Confining the equilibrium size of ¹A₁ in two electrons on six charges 1/2 (pentagonal pyramid)

Two electrons move in the continuum around fixed point charges: X(1) is the apex of a pentagonal pyramid with every edge R, and X(2), X(3), X(4), X(5) and X(6) go round its base. In atomic units Ĥ = h₁ + h₂ + 1/r₁₂ + C/R, with h = −∇²/2 − (1/2)/r_X(1) − (1/2)/r_X(2) − (1/2)/r_X(3) − (1/2)/r_X(4) − (1/2)/r_X(5) − (1/2)/r_X(6). Here C/R is the centres' exact repulsion, so C is 10·(1/4)/1 + 5·(1/4)/1.618 ≈ 3.273. The point group is C5v, with X(1) at (0, 0, 0.44)R and X(2) at (0.85, 0, −0.09)R and the others placed by symmetry. E(R) is the lowest level in ¹A₁ (totally symmetric). Where is its minimum, with the shape held fixed?

Bounds are rounded outwards (lower ones down, upper ones up), C is rounded down in the bound for small R, and each chord's constant term comes from its rounded slope. Gaps and percentages come from the printed numbers, and the gaps are rounded up.

At each size, h is replaced by certified lower bounds on its levels, and 1/r₁₂ by the smaller (Q r₁₂ Q)⁻¹ on a set Q of orbital pairs. That is Bazley's lower bound on E, and it also gives a ρ below the next level. A normalized ψ of K correlated Gaussians gives the upper bound λ, with residual r = (Ĥ − λ)ψ. For a shift c that makes Ĥ + c positive, (Ĥ − E)(Ĥ − ρ)/(Ĥ + c) ≥ 0. This weighted form of Temple's inequality puts E within the gap μ(ρ + c)/(ρ − λ) of λ, for a certified μ ≥ ⟨r|(Ĥ + c)⁻¹|r⟩, rounded up far enough to cover the rounding of λ. An uncertified scan with a small basis locates the well and guides the choice of sizes. At R = 2.27, where ρ = −0.146 and c = 1.729:

K | λ | weighted gap
8 | −0.5622 | 0.00285·1.583/0.4162 ≤ 0.0109
16 | −0.56314 | 0.000616·1.583/0.41714 ≤ 0.00234
32 | −0.563341 | 9.15×10⁻⁵·1.583/0.417341 ≤ 0.000348
64 | −0.5633717 | 9.12×10⁻⁶·1.583/0.4173717 ≤ 0.0000346
128 | −0.56337462 | 1.05×10⁻⁶·1.583/0.41737462 ≤ 0.00000399

The well's lowest upper bound is U = −0.56337462, at R = 2.27. Other sizes, each with its own c, can do with fewer Gaussians where they lie well above that:

R | Bazley | ρ | K | λ | weighted gap | best lower bound L | seconds
1.3 | −0.4268 | 0.301 | 8 | −0.4046 | 0.00338·2.884/0.7056 ≤ 0.0139 | −0.4185 | 10
2.02 | −0.5694 | −0.088 | 32 | −0.558490 | 8.23×10⁻⁵·1.742/0.470490 ≤ 0.000305 | −0.558795 | 18
2.22 | −0.5726 | −0.136 | 128 | −0.56323364 | 1.13×10⁻⁶·1.6/0.42723364 ≤ 0.00000424 | −0.56323788 | 130
2.255 | −0.5724 | −0.143 | 128 | −0.56336837 | 1.19×10⁻⁶·1.596/0.42036837 ≤ 0.00000452 | −0.56337289 | 140
2.27 | −0.5723 | −0.146 | 128 | −0.56337462 | 1.05×10⁻⁶·1.583/0.41737462 ≤ 0.00000399 | −0.56337861 | 140
2.277 | −0.5721 | −0.147 | 128 | −0.56336735 | 1.28×10⁻⁶·1.566/0.41636735 ≤ 0.00000482 | −0.56337217 | 130
2.315 | −0.5719 | −0.154 | 128 | −0.56322064 | 1.37×10⁻⁶·1.543/0.40922064 ≤ 0.00000517 | −0.56322581 | 120
2.55 | −0.5663 | −0.190 | 32 | −0.558998 | 9.49×10⁻⁵·1.437/0.368998 ≤ 0.000370 | −0.559368 | 19
4.2 | −0.4839 | −0.280 | 8 | −0.4800 | 0.00366·0.881/0.2000 ≤ 0.0162 | −0.4839 | 11
9 | −0.3324 | −0.291 | 8 | −0.3293 | 0.00385·1.076/0.0383 ≤ 0.1082 | −0.3324 | 9.8
19 | −0.3049 | −0.306 | 32 | −0.269 | no bound | −0.3049 | 19

Scaling lengths by R turns R²Ĥ into a kinetic energy plus R times a fixed potential, so R²E is concave and lies above its chords. Between sizes a and b, R²(E − U) is therefore at least its own chord less |U|(R − a)(b − R). Give each size with L > U the reach w = R√((L − U)/|U|), rounded down. By Cauchy–Schwarz, E stays above U between two sizes whose reaches add up to more than the step between them:

R | L − U | w | w + next w, against the step
1.3 | 0.14487462 | 0.659 | 0.841 > 0.72
2.02 | 0.00457962 | 0.182 | 0.2165 > 0.2
2.22 | 0.00013674 | 0.0345 | 0.03845 > 0.035
2.255 | 0.00000173 | 0.00395 | —
2.27 | −0.00000399 | no reach | —
2.277 | 0.00000245 | 0.00474 | 0.04234 > 0.038
2.315 | 0.00014881 | 0.0376 | 0.2526 > 0.235
2.55 | 0.00400662 | 0.215 | 1.785 > 1.65
4.2 | 0.07947462 | 1.57 | 7.33 > 4.8
9 | 0.23097462 | 5.76 | 18.56 > 10
19 | 0.25847462 | 12.8 | —

For small R, uniting the centres and dropping the electrons' repulsion (1s², charge 3) gives E ≥ −9 + 3.2725/R, which is at least 1.90 up to R = 0.3. Its reach there is 0.627, and 1.286 > 1 joins it to R = 1.3. For large R, the lowest level of h is above −0.2572 at R = 19 and never falls on stretching (Lieb and Simon), so from there on E ≥ −0.5144 > U. Over all R, then, E is lowest between R = 2.255 and 2.277 (±0.49%). The chords there, rounded down to R²E ≥ 2.88825233 − 2.55122730R and 2.90115793 − 2.55691259R, keep E above −0.5633823 and −0.5633787, so that minimum is in [−0.5633823, −0.56337462]. The minimum is between 0.31337462 and 0.3133823 below separated centres with one 1s electron on a charge 1/2 and one 1s electron on another charge 1/2 (−1/8 − 1/8 = −0.25), a depth known to ±0.0012%. Other ways of breaking up, or of changing shape, may lie lower. Bazley's bounds alone first exceed U at R = 1.3 and 4.2, going outwards.